Enclosing the natural occupation numbers of dichlorine

Dichlorine, Cl₂, has a bond of 2.01 Å along z. Ĥ is the Coulomb Hamiltonian of 12 electrons (22 more are frozen) in 9 orbitals: 4σu² 5σg² 2πu⁴ 2πg⁴ of Hartree–Fock (RHF) in cc-pVTZ, and the span of their 3 most occupied MP2 natural virtuals. Its rounded integrals define a finite-basis problem, not the continuum one. Energies are in mEh, with totals counted from E(RHF) = −918.998 Eh. The Fock levels are 4σu −1017, 5σg −593, 2πu −566, 2πg −445, 5σu 108 and 3πu 556. Percentages are uncertified weights of vectors in excitations i → a of the RHF determinant (only the largest are listed).

ψ is the lowest of 362 ¹Ag states (in D₂h), and n₁ ≥ … ≥ n₉ are the eigenvalues of its spin-summed one-electron density matrix. Given sharp floors L under its energy and β under the next level, bound them from the energies E and occupations of trial states φ: Ritz vectors in the Hartree–Fock determinant's Krylov spaces. Bounds are rounded outwards. Widths are taken from the printed bounds; other table entries, intermediate steps and diagnostics use unrounded values.

As an exception, sums of occupations come from their rounded bounds. The margin (±) from Weyl's inequality is rounded up.

The second ¹Ag level (84% 2πg² → 5σu²), rounded down, is β = 351. A verified Cholesky factorization of Ĥ − β plus a rank-one term proves that only ψ lies below it (this step needs the whole matrix, and is not timed below). A converged Temple bound gives L ≈ −60.061. By Eckart, the angle between φ and ψ has sin²θ ≤ (E − L)/(β − L). Half of any orbital's occupation is a probability, sin²α, and no measurement separates two states by more than their angle, so α moves by at most θ. By min–max this holds for each n_k.

Krylov 4 lies 0.57398 above L, so θ ≤ arcsin √(0.57398/411.061) ≈ 0.03738. Its n₇ = 0.0457 has α = 0.1518, so ψ's lies between 2 sin²(0.1518 − θ) and 2 sin²(0.1518 + θ), in [0.026, 0.071]. Its n₆ = 1.9595 has α = 1.4279, so ψ's lies between 2 sin²(1.4279 − θ) and 2 sin²(1.4279 + θ), in [1.935, 1.978]. Weyl's inequality with the trace distance gives only n₇ = 0.0457 ± 0.0748, which does not even prove it positive. The last column divides by the uncertified true n₇ = 0.0515.
φ | dimension | ms to find φ | E − L | θ ≤ | true θ (uncertified) | n₆ of φ | of ψ | n₇ of φ | of ψ | width/n₇
RHF | 1 | <0.1 | 60.1 | 0.393 | 0.21 | 2 | [1.707, 2] | 0 | [0, 0.293] | 5.7
Krylov 2 | 2 | 0.2 | 6.53 | 0.127 | 0.073 | 1.9774 | [1.893, 2] | 0.0267 | [0, 0.116] | 2.3
Krylov 4 | 4 | 0.3 | 0.574 | 0.0374 | 0.023 | 1.9595 | [1.935, 1.978] | 0.0457 | [0.026, 0.071] | 0.87
Krylov 6 | 6 | 0.4 | 0.0367 | 0.00945 | 0.0060 | 1.9546 | [1.948, 1.961] | 0.0510 | [0.045, 0.058] | 0.25
Krylov 8 | 8 | 0.5 | 0.00333 | 0.00285 | 0.0022 | 1.9544 | [1.9527, 1.9562] | 0.0514 | [0.0496, 0.0533] | 0.072
Krylov 12 | 12 | 0.7 | 6.26×10⁻⁵ | 0.000391 | 0.00030 | 1.9544 | [1.95415, 1.95463] | 0.0515 | [0.05123, 0.05173] | 0.0097

With Krylov 12's θ ≤ 0.000391:
occupation | φ's natural orbital | in φ | α | in ψ
n₁, n₂ | 100% 2πu | 1.99463 | 1.51897 | [1.99455, 1.99472]
n₃ | 100% 4σu | 1.99438 | 1.51776 | [1.99429, 1.99447]
n₄, n₅ | 100% 2πg | 1.98902 | 1.49665 | [1.98890, 1.98914]
n₆ | 100% 5σg | 1.95439 | 1.41920 | [1.95415, 1.95463]
n₇ | 100% 5σu | 0.05148 | 0.16113 | [0.05123, 0.05173]
n₈, n₉ | 100% 3πu | 0.01622 | 0.09018 | [0.01608, 0.01637]

The weak occupations, from n₇ on, add up to [0.0833, 0.0845], while 12 less the others gives [0.0831, 0.0847]. Between 0.02 and 1.98, a common rule for choosing active orbitals, lie n₆ to n₇, and provably no others. Lowering L by 0.1 would widen n₇ to [0.042, 0.062], by 1 to [0.024, 0.088] and by 10 to [0, 0.193].

Varying Cl–Cl, with new orbitals, Krylov 12 gives:
Cl–Cl | E − L | β − L | θ ≤ | n₆ of φ | of ψ | n₇ of φ | of ψ
2.01 Å | 6.26×10⁻⁵ | 411 | 0.000391 | 1.9544 (5σg) | [1.95415, 1.95463] | 0.0515 (5σu) | [0.05123, 0.05173]
2.40 Å | 0.000201 | 199 | 0.00101 | 1.8762 (5σg) | [1.8751, 1.8772] | 0.1312 (5σu) | [0.1301, 0.1322]
2.70 Å | 0.00172 | 107 | 0.00401 | 1.7492 (5σg) | [1.743, 1.755] | 0.2578 (5σu) | [0.252, 0.264]
3.20 Å | 0.0494 | 38 | 0.0359 | 1.4590 (5σg) | [1.394, 1.522] | 0.5460 (5σu) | [0.483, 0.612]

So n₇ rises at each step from 2.01 Å to 3.20 Å.